Completing the square for a linear rotor in an axial field

(a) A linear rotor has H = L² + V with V = 2 cos θ + cos²θ, in units of its rotational constant. E₀ is its lowest energy with L_z = 2. Bound E₀ from below by factorizing H, and from above by a trial state.
(b) As in (a), with V = 10 cos θ + cos²θ.
(c) As in (a), with V = 16 cos θ + cos²θ.

Bounds are rounded outwards (lower ones down, upper ones up). Gaps, and the percentages by which bounds miss, come from the rounded numbers as printed.

(a) Writing ψ = f(θ) sin²θ e^(2iϕ) turns H into −∇² + V on f, where ∇²f = f″ + 5f′ cot θ, with weight sin⁵θ, and V gains the constant 6. With c = cos θ ∈ [−1, 1] and the constant 6 included, V = c² + 2c + 6.

For real W(θ), integrating ‖f′ + Wf‖² by parts gives H = A†A + U, with A = d/dθ + W and U = V + div W − W², where div W = W′ + 5W cot θ. As A†A ≥ 0, E₀ ≥ inf U, and a number lies under U if the difference can be written with no negative term.

With W = a sin θ, U = (a² + 1)c² + (6a + 2)c + 6 − a², and inf U is largest near a = −0.298. For W = −(1/4) sin θ,
  div W = −3c/2 and W² = 1/16 − c²/16
  U = 17c²/16 + c/2 + 95/16
  U − 47/8 = 17c²/16 + c/2 + 1/16 = (17/16)(c + 4/17)² + 1/272 ≥ 0
so E₀ ≥ 47/8 = 5.875.

Upper bound. The mean energy of any trial state is at least E₀. Take f = 1 − c/3, so that f′ = (1/3) sin θ. Averaging over the normalized measure, ⟨cⁿ⁺²⟩/⟨cⁿ⟩ = (n + 1)/(n + 7) and odd moments vanish, so ⟨c²⟩ = 1/7 and ⟨c⁴⟩ = 1/21. Then
  norm = ⟨c²/9 − 2c/3 + 1⟩ = 1/63 + 1 = 64/63
  kinetic = ⟨−c²/9 + 1/9⟩ = −1/63 + 1/9 = 2/21
  potential = ⟨c⁴/9 − 4c³/9 + c²/3 − 2c + 6⟩ = 1/189 + 1/21 + 6 = 1144/189
and E₀ ≤ (2/21 + 1144/189)/(64/63) = 581/96 < 6.0521.

So 5.8750 ≤ E₀ ≤ 6.0521, a gap of 2.5% of the height above the bottom of the well (7.05). Numerically (uncertified) E₀ ≈ 6.05161. On the same scale the lower bound misses it by 2.5%, and the upper by 0.0070%. In the numerical state, ⟨A†A⟩ makes up 3% of E₀ − 47/8 and ⟨U − 47/8⟩ the other 97%.

(b) With c = cos θ ∈ [−1, 1] and the constant 6 included, V = c² + 10c + 6.

With W = a sin θ, U = (a² + 1)c² + (6a + 10)c + 6 − a², and inf U is largest near a = −1.32. For W = −(4/3) sin θ,
  div W = −8c and W² = 16/9 − 16c²/9
  U = 25c²/9 + 2c + 38/9
  U − 193/50 = 25c²/9 + 2c + 163/450 = (25/9)(c + 9/25)² + 1/450 ≥ 0
so E₀ ≥ 193/50 = 3.86.

Upper bound. Take f = 1 − c, so that f′ = sin θ. Averaging over the normalized measure, ⟨cⁿ⁺²⟩/⟨cⁿ⟩ = (n + 1)/(n + 7) and odd moments vanish, so ⟨c²⟩ = 1/7 and ⟨c⁴⟩ = 1/21. Then
  norm = ⟨c² − 2c + 1⟩ = 1/7 + 1 = 8/7
  kinetic = ⟨−c² + 1⟩ = −1/7 + 1 = 6/7
  potential = ⟨c⁴ + 8c³ − 13c² − 2c + 6⟩ = 1/21 − 13/7 + 6 = 88/21
and E₀ ≤ (6/7 + 88/21)/(8/7) = 53/12 < 4.417.

A more flexible state does better. Take f = 1 − 5c/3 + c², so that f′ = (5/3 − 2c) sin θ. With ⟨c⁶⟩ = 5/231 as well,
  norm = ⟨c⁴ − 10c³/3 + 43c²/9 − 10c/3 + 1⟩ = 1/21 + 43/63 + 1 = 109/63
  kinetic = ⟨−4c⁴ + 20c³/3 + 11c²/9 − 20c/3 + 25/9⟩ = −4/21 + 11/63 + 25/9 = 58/21
  potential = ⟨c⁶ + 20c⁵/3 − 203c⁴/9 + 220c³/9 − 11c²/3 − 10c + 6⟩ = 5/231 − 29/27 − 11/21 + 6 = 9197/2079
and E₀ ≤ (58/21 + 9197/2079)/(109/63) = 14939/3597 < 4.154.

So 3.860 ≤ E₀ ≤ 4.154, a gap of 2.2% of the height above the bottom of the well (13.1). Numerically (uncertified) E₀ ≈ 4.1429. On the same scale the lower bound misses it by 2.2%, and the upper bounds 4.417 and 4.154 by 2.1% and 0.085%. In the numerical state, ⟨A†A⟩ makes up 4% of E₀ − 193/50 and ⟨U − 193/50⟩ the other 96%.

(c) With c = cos θ ∈ [−1, 1] and the constant 6 included, V = c² + 16c + 6.

With W = a sin θ, U = (a² + 1)c² + (6a + 16)c + 6 − a², and inf U is largest near a = −1.91. For W = −2 sin θ,
  div W = −12c and W² = 4 − 4c²
  U = 5c² + 4c + 2
  U − 6/5 = 5c² + 4c + 4/5 = 5(c + 2/5)² ≥ 0
so E₀ ≥ 6/5 = 1.2.

With W = (bc + a) sin θ, U = b²c⁴ + 2abc³ + (a² − b² + 7b + 1)c² + (−2ab + 6a + 16)c − a² − b + 6, and inf U is largest near a = −2.16 and b = −0.406. For W = (−39c/100 − 43/20) sin θ,
  div W = −273c²/100 − 129c/10 + 39/100 and W² = −1521c⁴/10000 − 1677c³/1000 − 2794c²/625 + 1677c/1000 + 1849/400
  U = 1521c⁴/10000 + 1677c³/1000 + 6851c²/2500 + 1423c/1000 + 707/400
  U − 1533/1000 = (c + 2/5)²[(c + 1)(1521c/10000 + 70161/50000) + 7543/125000] + (2061/250000)(c + 1/5)² ≥ 0
so E₀ ≥ 1533/1000 = 1.533.

Upper bound. Take f = 1 − 2c, so that f′ = 2 sin θ. Averaging over the normalized measure, ⟨cⁿ⁺²⟩/⟨cⁿ⟩ = (n + 1)/(n + 7) and odd moments vanish, so ⟨c²⟩ = 1/7 and ⟨c⁴⟩ = 1/21. Then
  norm = ⟨4c² − 4c + 1⟩ = 4/7 + 1 = 11/7
  kinetic = ⟨−4c² + 4⟩ = −4/7 + 4 = 24/7
  potential = ⟨4c⁴ + 60c³ − 39c² − 8c + 6⟩ = 4/21 − 39/7 + 6 = 13/21
and E₀ ≤ (24/7 + 13/21)/(11/7) = 85/33 < 2.576.

A more flexible state does better. Take f = 1 − 5c/2 + 2c², so that f′ = (5/2 − 4c) sin θ. With ⟨c⁶⟩ = 5/231 as well,
  norm = ⟨4c⁴ − 10c³ + 41c²/4 − 5c + 1⟩ = 4/21 + 41/28 + 1 = 223/84
  kinetic = ⟨−16c⁴ + 20c³ + 39c²/4 − 20c + 25/4⟩ = −16/21 + 39/28 + 25/4 = 289/42
  potential = ⟨4c⁶ + 54c⁵ − 503c⁴/4 + 99c³ − 35c²/2 − 14c + 6⟩ = 20/231 − 503/84 − 5/2 + 6 = −317/132
and E₀ ≤ (289/42 − 317/132)/(223/84) = 4139/2453 < 1.688.

So 1.533 ≤ E₀ ≤ 1.688, a gap of 0.93% of the height above the bottom of the well (16.6). Numerically (uncertified) E₀ ≈ 1.6026. On the same scale the lower bounds 1.200 and 1.533 miss it by 2.4% and 0.42%, and the upper bounds 2.576 and 1.688 by 5.9% and 0.51%. In the numerical state, and for the last W, ⟨A†A⟩ makes up 4% of E₀ − 1533/1000 and ⟨U − 1533/1000⟩ the other 96%.